The best order of 7 unequal ions in a linear harmonic trap

7 classical particles move on the x axis: 6 of kind A (charge q = 2, trap energy 0.5x²) and 1 of kind B (charge q = 3, trap energy x²). A pair at distance r adds qq′/r. Find the order in the ground state, and enclose its energy E₀.

Bounds, including the cost of other orders, are rounded outwards (lower ones down, upper ones up), and the closest rival's energy down and its slack up. Percentages come from the printed bounds.

Clusters first. Write each trap energy as kx²/2. The k total 8, so Lagrange's identity bounds the trap energy below by Σ_pairs kk′r²/16, and each pair can be minimized alone.
pair | number | energy | best r | minimum
AA | 15 | (1/16)r² + 4/r | 3.175 | 1.8899
AB | 6 | (1/8)r² + 6/r | 2.884 | 3.1201
So E₀ ≥ 47.06. The sum of a triple's three such pair energies has the minimum (certified as below) AAA 6.326 (×20), ABA 8.713 (×15). Each pair lies in 5 triples, and dividing the total by 5 gives E₀ ≥ 51.44. The 35 clusters of 4, divided by 10, give 55.56. The 21 clusters of 5, divided by 10, give 58.48.

In a fixed order each pair energy is convex in x′ − x, so it lies above its tangent at trial positions, a constant force qq′/r². The particles then decouple. With G the net force on one from the others, minimizing kx²/2 − Gx gives E ≥ E_trial − Σ (kx − G)²/(2k) for that whole order. Take AAABAAA at −3.72, −2.39, −1.25, 0, 1.25, 2.39, 3.72. For each later particle, a row gives the distance, the pair energy and the force on that particle.
A₁ | 1.33, 3.007519, 2.261 | 2.47, 1.619433, 0.656 | 3.72, 1.612903, 0.434 | 4.97, 0.804829, 0.162 | 6.11, 0.654664, 0.107 | 7.44, 0.537634, 0.072
A₂ | 1.14, 3.508772, 3.078 | 2.39, 2.51046, 1.05 | 3.64, 1.098901, 0.302 | 4.78, 0.83682, 0.175 | 6.11, 0.654664, 0.107
A₃ | 1.25, 4.8, 3.84 | 2.5, 1.6, 0.64 | 3.64, 1.098901, 0.302 | 4.97, 0.804829, 0.162
B₄ | 1.25, 4.8, 3.84 | 2.39, 2.51046, 1.05 | 3.72, 1.612903, 0.434
A₅ | 1.14, 3.508772, 3.078 | 2.47, 1.619433, 0.656
A₆ | 1.33, 3.007519, 2.261
particle | G | kx | slack
A₁ | −3.692 | −3.72 | 0.000392
A₂ | −2.451 | −2.39 | 0.00186
A₃ | −1.21 | −1.25 | 0.000800
B₄ | 0 | 0 | 0
A₅ | 1.21 | 1.25 | 0.000800
A₆ | 2.451 | 2.39 | 0.00186
A₇ | 3.692 | 3.72 | 0.000392
The rows' pair energies sum to 8.236982 + 8.609617 + 8.30373 + 8.923363 + 5.128205 + 3.007519, and the trap adds 21.113000. The minimum for AAABAAA is therefore in [63.3163, 63.3225].

trial for AAABAAA | lower | upper | gap/E₀
equal spacing 1.2 from −3.6, matched to the equilibrium | 61.9 | 63.5 | 2.5%
equilibrium rounded to 0.1 | 62.70 | 63.37 | 1.1%
equilibrium rounded to 0.01 | 63.3163 | 63.3225 | 0.0098%
equilibrium rounded to 0.001 | 63.322000 | 63.322041 | 6.5×10⁻⁵%
Measured from the final upper bound, the cluster bounds leave 26%, 19%, 12% and 7.6%.

The closest rival, AAAABAA, taken at −3.77, −2.46, −1.33, −0.27, 0.95, 2.29, 3.64, has the unbalanced forces −0.01, 0.023, −0.047, 0.087, −0.1, 0.059, −0.012, so it can't go below its energy less its slack, 63.622 − 0.010 = 63.612. Certifying all 4 orders (up to reflection) at their equilibria, in interval arithmetic, took 0.01 s.
rank | order | spacings | E, at least
1 | AAABAAA | 1.32, 1.15, 1.25, 1.25, 1.15, 1.32 | 63.322037
2 | AAAABAA | 1.31, 1.13, 1.06, 1.21, 1.35, 1.35 | 63.621
3 | AAAAABA | 1.31, 1.12, 1.05, 1.04, 1.22, 1.59 | 64.57
4 | AAAAAAB | 1.30, 1.11, 1.04, 1.02, 1.05, 1.28 | 66.38
The first equilibrium's energy is at most 63.322038. So 63.322037 ≤ E₀ ≤ 63.322038, and the ground state is AAABAAA. Any inequivalent order costs at least 0.29 more, about 0.46% of E₀.